Choosing moments to bound the energy of an acyclic C₁₂H₁₄ dianion in the extended Hubbard model

The neutral parent is C₁₂H₁₄, with the SMILES [CH2]C(=CC=C)C(=C)C([CH2])=CC=C. Its 12 carbons, numbered in that order, have one π orbital each, and the 11 bonds are 1–2–3–4–5, 6–7, 8–9, 10–11–12, 2–6, 6–8 and 8–10. The Hamiltonian is H = −t Σ hᵢⱼ + U Σ nᵢ↑nᵢ↓ + V Σ (nᵢ − 1)(nⱼ − 1), where hᵢⱼ = Σσ (c†ᵢσ cⱼσ + h.c.) hops along a bond. Here t = 1, U = 6 and V = 1 on the bonds, so energies are in units of t.

E₀ is the lowest energy of this finite lattice model with 14 π electrons. Which of 10 families of constraints raise a lower bound on it most?

Bounds are rounded outwards (lower ones down, upper ones up). Unless stated otherwise, gaps and percentages come from the printed numbers.

The Hückel levels are ±2.206, ±1.732, ±1.338, ±1, ±0.587 and 0 (twice), so 14 free electrons close a shell below a gap of 0.587, at a total of −13.73. With the interaction, the best determinant found, which breaks spin symmetry with |n↑ − n↓| up to 0.89, gives E₀ ≤ 5.9218, and a Lanczos vector of spin 0 over 627,264 determinants gives E₀ ≤ 4.2033. Their difference, 1.7185, serves as the correlation energy.

A ground state makes the matrix ⟨A†B⟩ positive semidefinite for A, B in any list of operators, and has ⟨A†(Σnᵢ − 14)⟩ = 0, so the least ⟨H⟩ under these conditions is a lower bound. The first list has 1, cᵢσ, nᵢ, nᵢ↑nᵢ↓, cᵢ↑cᵢ↓, the spins Sᵢ and their adjoints. Averaging over spin rotations and the symmetry (1↔9, 2↔8, 3↔10, 4↔11, 5↔12) leaves 261 unknown moments, and the bound is −2.5909. No state has the optimal moments found. They make atom 6 empty, single and double with probabilities p₀ = 0.000, p₁ = 0.939 and p₂ = 0.061, for which Cauchy–Schwarz limits √(⟨h₂₆⟩² + ⟨h₆₇⟩² + ⟨h₆₈⟩²) to √(8p₁)(√p₀ + √p₂) = 0.68, yet they have √(0.748² + 1.683² + 0.748²) = 1.99.

At atom 2 the equations of motion are
  [c₂↑, H] = −c₁↑ − c₃↑ − c₆↑ + 6n₂↓c₂↑ + φc₂↑,
  [n₂↓c₂↑, H] = 6n₂↓c₂↑ + φn₂↓c₂↑ − (n₂↓c₁↑ − S⁻₂c₁↓ + c†₁↓c₂↑c₂↓) − (n₂↓c₃↑ − S⁻₂c₃↓ + c†₃↓c₂↑c₂↓) − (n₂↓c₆↑ − S⁻₂c₆↓ + c†₆↓c₂↑c₂↓),
where φ = (n₁ − 1) + (n₃ − 1) + (n₆ − 1) is the potential of the other atoms.
They suggest some of these 10 candidates, each taken together with adjoints, spin-rotated images and i ↔ j:
- Hubbard operators: nᵢ↓cᵢ↑ on the 12 atoms
- bond hops: c†ᵢσ cⱼσ′ on the 11 bonds
- bond pairs: cᵢσ cⱼσ′ on the 11 bonds
- spin-dressed electrons: Sᶻᵢcⱼ↑ + S⁻ᵢcⱼ↓ on the 11 bonds
- charge-dressed electrons: nᵢcⱼ↑ on the 11 bonds
- pair-dressed holes: c†ⱼ↓cᵢ↑cᵢ↓ on the 11 bonds
- electron triples: cᵢ↑cᵢ↓cⱼ↑ on the 11 bonds
- assisted hops: Σσ (nᵢ,−σ − ½)c†ᵢσ cⱼσ on the 11 bonds
- distant hops: c†ᵢσ cₖσ′ on the 13 pairs i, k two bonds apart
- two-site density matrices: ρ ⪰ 0 on the 11 bonds

Each round tries every candidate left. The table gives the share of the remaining gap that it closes, and the best is kept. A row ends when its family is kept. We stop after six rounds. Figures for sets whose bounds aren't printed use unrounded values.

candidate | round 1 | round 2 | round 3 | round 4 | round 5 | round 6
Hubbard operators | 56% | 17% | 13% | 2% | 15% | 17%
bond hops | 73%
bond pairs | 46% | 14% | 10% | 2% | 5% | 0.5%
spin-dressed electrons | 0% | 12% | 21% | 12%
charge-dressed electrons | 33% | 4% | 1% | 0% | 5% | 4%
pair-dressed holes | 40% | 5% | 1% | <0.1% | 13% | 10%
electron triples | 0% | 25% | 15% | 6% | 7% | 1%
assisted hops | 46% | 39%
distant hops | 5% | 21% | 30%
two-site density matrices | 51% | 17% | 9% | 11% | 17%

round | added | moments | largest block | seconds for the kept set | E₀ ≥ | gap/correlation energy
1 | bond hops | 551 | 26 | 0.7 | 2.3655 | 107%
2 | assisted hops | 1214 | 50 | 3.4 | 3.0751 | 66%
3 | distant hops | 2007 | 63 | 10 | 3.4128 | 46%
4 | spin-dressed electrons | 2158 | 63 | 11 | 3.5070 | 41%
5 | two-site density matrices | 2158 | 63 | 10 | 3.6223 | 34%
6 | Hubbard operators | 2306 | 63 | 12 | 3.7217 | 28%

The electron triples work together with the bond hops: they raise the bound by under 0.001 in round 1, but by 0.453 in round 2. Once the bond hops are in, the gain from Hubbard operators falls from 3.804 to 0.305. Leaving one family out of the final set multiplies its gap by 1.74 (bond hops), 1.62 (assisted hops), 1.22 (distant hops), 1.38 (spin-dressed electrons), 1.23 (two-site density matrices) and 1.21 (Hubbard operators).

Here are some uncertified moments of the optima found, beside the symmetry-averaged trial state's. Some spin correlations are left out.

moment | round 1 | round 2 | round 6 | trial state
⟨n₁⟩ | 1.174 | 1.173 | 1.154 | 1.169
⟨n₂⟩ | 1.151 | 1.152 | 1.171 | 1.178
⟨n₃⟩ | 1.190 | 1.212 | 1.235 | 1.281
⟨n₄⟩ | 1.158 | 1.143 | 1.153 | 1.139
⟨n₅⟩ | 1.163 | 1.154 | 1.161 | 1.149
⟨n₆⟩ | 1.162 | 1.161 | 1.130 | 1.072
⟨n₇⟩ | 1.165 | 1.171 | 1.124 | 1.095
⟨n₁↑n₁↓⟩ | 0.188 | 0.194 | 0.174 | 0.190
⟨n₂↑n₂↓⟩ | 0.201 | 0.233 | 0.251 | 0.256
⟨n₃↑n₃↓⟩ | 0.215 | 0.253 | 0.280 | 0.321
⟨n₄↑n₄↓⟩ | 0.199 | 0.211 | 0.222 | 0.208
⟨n₅↑n₅↓⟩ | 0.181 | 0.182 | 0.188 | 0.177
⟨n₆↑n₆↓⟩ | 0.207 | 0.236 | 0.211 | 0.159
⟨n₇↑n₇↓⟩ | 0.181 | 0.194 | 0.151 | 0.130
⟨h₁₂⟩ | 1.085 | 1.079 | 1.010 | 1.041
⟨h₂₃⟩ | 0.926 | 0.990 | 0.954 | 0.948
⟨h₂₆⟩ | 0.853 | 0.913 | 0.795 | 0.632
⟨h₃₄⟩ | 1.010 | 1.057 | 1.016 | 0.957
⟨h₄₅⟩ | 1.135 | 1.121 | 1.123 | 1.147
⟨h₆₇⟩ | 1.098 | 1.102 | 1.089 | 1.169
⟨S₁·S₂⟩ | – | – | −0.292 | −0.303
⟨S₂·S₃⟩ | – | – | −0.183 | −0.145
⟨S₂·S₆⟩ | – | – | −0.139 | −0.089
⟨S₃·S₄⟩ | – | – | −0.230 | −0.183
⟨S₄·S₅⟩ | – | – | −0.375 | −0.410
⟨S₆·S₇⟩ | – | – | −0.384 | −0.479

With the multipliers checked in interval arithmetic, the families kept give 3.7217 ≤ E₀ ≤ 4.2033. For other values of V, here is the bracket with the first list and Hubbard operators, and the share of it that one more family closes.

V | 0 | 0.75 | 1.5 | 3 | 6
E₀ ≤ | 4.794 | 4.379 | 3.777 | 1.118 | −25.864
E₀ ≥ | 3.104 | 1.732 | 0.039 | −5.215 | −27.861
bond hops | 16% | 44% | 55% | 69% | 97%
bond pairs | <0.1% | 10% | 6% | 2% | 13%
spin-dressed electrons | 62% | 33% | 18% | 5% | 12%
charge-dressed electrons | 35% | 54% | 63% | 63% | 97%
pair-dressed holes | 11% | 6% | 4% | 2% | 12%
electron triples | 0% | 47% | 29% | 10% | 25%
assisted hops | 34% | 36% | 24% | 9% | 46%
distant hops | 0% | 1% | 2% | 4% | 14%
two-site density matrices | 39% | 53% | 48% | 26% | 40%